Five particles of charge −1 and two of charge 2 in a parabolic dot, at coupling 0.01

In the 3D continuum and in oscillator units, H = Σ (pᵢ² + rᵢ²)/2 + 0.01Σ qᵢqⱼ/rᵢⱼ, with each pair counted once, q = −1 for five particles and q = 2 for two, and no exchange symmetry imposed. Bound the lowest energy E.

Final and intermediate bounds are rounded outwards (lower ones down, upper ones up). Gaps come from the printed numbers.

1. Hall and Post's identity. Σ pᵢ² = ((Σ pᵢ)² + Σ (pᵢ − pⱼ)²)/7, and the same holds for positions. A pair has r = rᵢⱼ, −i∇ = (pᵢ − pⱼ)/2 and g = (7/2)qᵢqⱼ times the coupling. H is the centre of mass, at 3/2, plus 2/7 of a sum over pairs of h = −∇² + r²/4 + g/r, with g = 0.035 for ten −− pairs, 0.14 for one ++ pair and −0.07 for ten +− pairs. Replacing each h by its lowest level bounds E from below. That is an s level, so only s levels count here. At g = 0 the first two are 3/2 and 7/2. In the first, ⟨1/r⟩ = √(2/π), which is between 0.79788 and 0.79789, ⟨r⟩ is twice that, and 1/r has the variance 1 − 2/π < 0.3634.

2. Shared kinetic energy and Bazley. An attraction can take a share t of the kinetic energy, which makes a hydrogen atom at −g²/(4t) and leaves an oscillator scaled by √(1 − t). By Cauchy–Schwarz, a repulsion lifts the lowest level by at least g/⟨r⟩, up to the next s level (Bazley).
g = 0.035: h ≥ 1.5 + min(0.035/(2·0.79789), 2) ≥ 1.5219328
g = 0.14: h ≥ 1.5 + min(0.14/(2·0.79789), 2) ≥ 1.5877313
g = −0.07: h ≥ 1.5·√0.96 − 0.07²/(4·0.04) ≥ 1.4390688
So E ≥ 3/2 + (20/7)·1.5219328 + (2/7)·1.5877313 + (20/7)·1.4390688 ≥ 10.413642.

3. Temple's inequality. In the ground state at g = 0, h has the mean 3/2 + g√(2/π) and the variance g²(1 − 2/π). If the mean is below the second s level, the lowest is at least mean − variance/(second − mean). A repulsion only raises levels, and for an attraction, Weyl's inequality bounds the second s level by the oscillator's second plus the atom's first.
g = 0.035: the second s level is at least 3.5, and the mean is between 1.5279259 and 1.5279260, so h ≥ 1.5279259 − 0.3634·0.035²/(3.5 − 1.5279260) ≥ 1.5277001.
g = 0.14: the second s level is at least 3.5, and the mean is between 1.6117038 and 1.6117039, so h ≥ 1.6117038 − 0.3634·0.14²/(3.5 − 1.6117039) ≥ 1.6079318.
g = −0.07: the second s level is at least 3.5·√0.974 − 0.07²/(4·0.026) ≥ 3.407, and the mean is between 1.4441480 and 1.4441481, so h ≥ 1.4441480 − 0.3634·0.07²/(3.407 − 1.4441481) ≥ 1.4432408.
So E ≥ 3/2 + (20/7)·1.5277001 + (2/7)·1.6079318 + (20/7)·1.4432408 ≥ 10.447811.

4. A squeezed Gaussian. Any state's mean energy bounds E from above. Take the ground state without charges, and multiply the variance of each relative (Jacobi) mode by some u, which makes its energy 0.75(u + 1/u). A pair whose variance is multiplied by s has ⟨1/r⟩ = √(2/π)/√s. A like pair has its group's factor. The variance of a +− pair comes from each particle's offset from its group's centre, with the share (n − 1)/(2n) for a group of n, and the rest from the centres' separation. Take u = 1.001 for the four modes within the negative charges, 0.997 for the mode within the positive charges and 0.98 for the motion of one sign against the other. A +− pair's variance is then multiplied by 0.4·1.001 + (1/4)·0.997 + 0.35·0.98 = 0.99265.
The relative oscillators give 0.75·(4·(1.001 + 1/1.001) + 0.997 + 1/0.997 + 0.98 + 1/0.98) ≤ 9.0003159, and the charges 0.01·√(2/π)·(10/√1.001 + 4/√0.997 − 20/√0.99265) ≤ −0.0484546. So E ≤ 3/2 + 9.0003159 − 0.0484546 ≤ 10.451862.

Result: 10.447811 ≤ E ≤ 10.451862. Relative to the attraction in the free ground state, 10·0.02·√(2/π) ≈ 0.160, the gaps are 23.9% (shared kinetic energy and Bazley) and 2.5% (Temple). So the charges lower the energy from 21/2.

Second case. H = Σ (pᵢ² + rᵢ²)/2 + 0.04Σ qᵢqⱼ/rᵢⱼ, with each pair counted once, q = −1 for five particles and q = 2 for two, and no exchange symmetry imposed.

1. Hall and Post's identity. H is the centre of mass, at 3/2, plus 2/7 of a sum over pairs of h = −∇² + r²/4 + g/r, with g = 0.14 for ten −− pairs, 0.56 for one ++ pair and −0.28 for ten +− pairs.

2. Shared kinetic energy and Bazley.
g = 0.14: h ≥ 1.5 + min(0.14/(2·0.79789), 2) ≥ 1.58773
g = 0.56: h ≥ 1.5 + min(0.56/(2·0.79789), 2) ≥ 1.85092
g = −0.28: h ≥ 1.5·√0.85 − 0.28²/(4·0.15) ≥ 1.25226
So E ≥ 3/2 + (20/7)·1.58773 + (2/7)·1.85092 + (20/7)·1.25226 ≥ 10.1430.

3. Temple's inequality.
g = 0.14: the second s level is at least 3.5, and the mean is between 1.61170 and 1.61171, so h ≥ 1.61170 − 0.3634·0.14²/(3.5 − 1.61171) ≥ 1.60792.
g = 0.56: the second s level is at least 3.5, and the mean is between 1.94681 and 1.94682, so h ≥ 1.94681 − 0.3634·0.56²/(3.5 − 1.94682) ≥ 1.87343.
g = −0.28: the second s level is at least 3.5·√0.9 − 0.28²/(4·0.1) ≥ 3.124, and the mean is between 1.27659 and 1.27660, so h ≥ 1.27659 − 0.3634·0.28²/(3.124 − 1.27660) ≥ 1.26116.
So E ≥ 3/2 + (20/7)·1.60792 + (2/7)·1.87343 + (20/7)·1.26116 ≥ 10.2326.

4. A squeezed Gaussian. Take u = 1 for the four modes within the negative charges, 1 for the mode within the positive charges and 0.93 for the motion of one sign against the other. A +− pair's variance is then multiplied by 0.4 + 1/4 + 0.35·0.93 = 0.9755.
The relative oscillators give 0.75·(4·(1 + 1) + 1 + 1 + 0.93 + 1/0.93) ≤ 9.00396, and the charges 0.04·√(2/π)·(10 + 4 − 20/√0.9755) ≤ −0.19945. So E ≤ 3/2 + 9.00396 − 0.19945 ≤ 10.3046.

Result: 10.2326 ≤ E ≤ 10.3046. Relative to the attraction in the free ground state, 10·0.08·√(2/π) ≈ 0.638, the gaps are 25.3% (shared kinetic energy and Bazley) and 11.3% (Temple). So the charges lower the energy from 21/2.

Third case. H = Σ (pᵢ² + rᵢ²)/2 + 0.07Σ qᵢqⱼ/rᵢⱼ, with each pair counted once, q = −1 for five particles and q = 2 for two, and no exchange symmetry imposed.

1. Hall and Post's identity. H is the centre of mass, at 3/2, plus 2/7 of a sum over pairs of h = −∇² + r²/4 + g/r, with g = 0.245 for ten −− pairs, 0.98 for one ++ pair and −0.49 for ten +− pairs.

2. Shared kinetic energy and Bazley.
g = 0.245: h ≥ 1.5 + min(0.245/(2·0.79789), 2) ≥ 1.65352
g = 0.98: h ≥ 1.5 + min(0.98/(2·0.79789), 2) ≥ 2.11411
g = −0.49: h ≥ 1.5·√0.74 − 0.49²/(4·0.26) ≥ 1.05948
So E ≥ 3/2 + (20/7)·1.65352 + (2/7)·2.11411 + (20/7)·1.05948 ≥ 9.8554.

3. Temple's inequality.
g = 0.245: the second s level is at least 3.5, and the mean is between 1.69548 and 1.69549, so h ≥ 1.69548 − 0.3634·0.245²/(3.5 − 1.69549) ≥ 1.68339.
g = 0.98: the second s level is at least 3.5, and the mean is between 2.28192 and 2.28193, so h ≥ 2.28192 − 0.3634·0.98²/(3.5 − 2.28193) ≥ 1.99539, and step 2's value stays.
g = −0.49: the second s level is at least 3.5·√0.82 − 0.49²/(4·0.18) ≥ 2.835, and the mean is between 1.10903 and 1.10904, so h ≥ 1.10903 − 0.3634·0.49²/(2.835 − 1.10904) ≥ 1.05847, and step 2's value stays.
So E ≥ 3/2 + (20/7)·1.68339 + (2/7)·2.11411 + (20/7)·1.05948 ≥ 9.9408.

4. A squeezed Gaussian. Take u = 1.01 for the four modes within the negative charges, 0.98 for the mode within the positive charges and 0.9 for the motion of one sign against the other. A +− pair's variance is then multiplied by 0.4·1.01 + (1/4)·0.98 + 0.35·0.9 = 0.964.
The relative oscillators give 0.75·(4·(1.01 + 1/1.01) + 0.98 + 1/0.98 + 0.9 + 1/0.9) ≤ 9.00894, and the charges 0.07·√(2/π)·(10/√1.01 + 4/√0.98 − 20/√0.964) ≤ −0.35628. So E ≤ 3/2 + 9.00894 − 0.35628 ≤ 10.1527.

Result: 9.9408 ≤ E ≤ 10.1527. Relative to the attraction in the free ground state, 10·0.14·√(2/π) ≈ 1.12, the gaps are 26.5% (shared kinetic energy and Bazley) and 18.9% (Temple). So the charges lower the energy from 21/2.